Eight s and d bosons between the U(5), O(6) and SU(3) limits: the lowest L = 6 level

In the interacting boson model of a nucleus, eight bosons occupy one s and five d states. With n_d the number of d bosons, d̃_m = (−1)^m d_(−m) and T_k = [d† × d̃] coupled to rank k,
H = 65 n_d − Q·Q − n_d², Q = d†s + s†d̃ − 0.6 (√7/2) T₂,
in units of the quadrupole strength. Bound E, the lowest energy with angular momentum L = 6.

After allowing for any numerical error, bounds are rounded outwards (lower ones down, upper ones up), and gaps come from the printed numbers. In the pair matrices, diagonal elements are rounded down, and the others away from zero.

Q = 0.4 Q′ + 0.6 Q″ mixes generators of O(6) and SU(3), so Q·Q = 0.4 Q′·Q′ + 0.6 Q″·Q″ − 0.42 T₂·T₂. In the labels σ of O(6) and τ of O(5), Q′·Q′ = σ(σ + 4) − τ(τ + 3), while Q″·Q″ = C/2 − 3L(L + 1)/8 with the SU(3) Casimir C = λ² + μ² + λμ + 3λ + 3μ, and T₂·T₂ = [4n_d(n_d + 5) − 4τ(τ + 3) + L(L + 1)]/14. So at L = 6, H = f − 0.4 σ(σ + 4) − 0.3 C, with f = 65.6 n_d − 0.88 n_d² + 0.28 τ(τ + 3) + 10.71, and E is at least the sum of the parts' minima. This L allows τ = 3, 4, 5, 6, 7, … with n_d = τ, τ + 2, …, and f is least at n_d = 3, τ = 3. With σ ≤ 8 and C ≤ 16·19 (at λ = 16, μ = 0), E ≥ 204.63 − 38.4 − 91.2 ≥ 75.03. The first two parts both conserve τ, and together are tridiagonal in n_d, since σ(σ + 4) = 8·12 − P†P with P = d̃·d̃ − s². At τ = 3 the diagonal is (174.23, 294.55, 414.23) and the off-diagonal −0.4·(√440, √312), with no eigenvalue below 173.64. Next, τ = 4 has none below 232.85, τ = 5 none below 291.66 and τ = 6 none below 350.05, nor do the remaining τ. So E ≥ 173.64 − 91.2 ≥ 82.44.

H is also a sum over 28 pairs, once one-body terms are shared among 7 partners. On the pair states (s², d²) of spin 0, (sd, d²) of spin 2 and d² of spin 4, the pair Hamiltonian, rounded so that its lowest eigenvalues can only fall, is [−1.4286, −4.4722; −4.4722, 14.56], [6.1957, 2.245; 2.245, 16.09] and 15.46, with lowest eigenvalues ≥ −2.5946, 5.7101 and 15.46. So E ≥ 28·(−2.5946) ≥ −72.65. Fixing ⟨L·L⟩ = 42 gives 19.50.

Squares of one-body operators can't be negative, so they can be subtracted from H first, as can any multiple of L·L − 42, which vanishes in this sector. The best choice, rounded, is O₁†·O₁ + 1.69 (L·L − 42), with O₁ = −0.3 d†s + 1.7 s†d̃. The pair matrices become [0.9778, −2.1914; −2.1914, 33.6521], [3.825, 2.245; 2.245, 25.0421] and 0.7521, with lowest eigenvalues ≥ 0.8314, 3.59 and 0.7521. So E ≥ 28·0.7521 ≥ 21.05. Unrounded, the bound is 22.98. Reoptimized, it falls to 19.50 without the squares of rank 2, while any other one kind can be left out to these digits.

The lowest L = 6 states of the three symmetry limits, and diagonalization (52 states), give upper bounds. The relaxations' moments are uncertified.
source | bound on E | ⟨n_d⟩ | ⟨n_d²⟩ | ⟨Q·Q⟩
U(5) vibrator | ≤ 125.04 | 3.00 | 9.00 | 60.97
O(6) γ-soft rotor | ≤ 165.28 | 4.11 | 18.31 | 83.64
SU(3) rotor | ≤ 220.18 | 5.44 | 31.17 | 102.54
diagonalization | ≤ 117.97 | 3.13 | 9.97 | 75.27
with squares (30 ms) | ≥ 22.98 | 1.29 | 10.32 | 50.52
pairs and L·L (20 ms) | ≥ 19.50 | 1.45 | 11.64 | 63.41
So 82.44 ≤ E ≤ 117.97, with the lower bound from the tridiagonal matrices. Relative to the quadrupole energy 75.27, the gaps are 57% for the separate Casimirs, 47% for the tridiagonal bound, 131% for pairs with ⟨L·L⟩ fixed and 126% with squares. Those last two fix only the mean of L·L, and mixing 21/136 of the true L = 16 level into the L = 0 one meets that at the energy (21/136)·432.88 + (115/136)·(−45.20) ≈ 28.62, which no positivity condition could exclude.

Two lower bounds and the upper bound, for even L up to 8:
L | tridiagonal | with squares | E ≤
0 | −107.94 | −45.25 | −45.20
2 | −46.21 | −35.69 | 7.16
4 | 17.26 | −13.28 | 61.48
6 | 82.44 | 22.98 | 117.97
8 | 149.30 | 74.52 | 176.69
E(2) − E(0) lies between 9.51 and 52.41, and the ratio [E(4) − E(0)]/[E(2) − E(0)] between 1.19 and 11.22.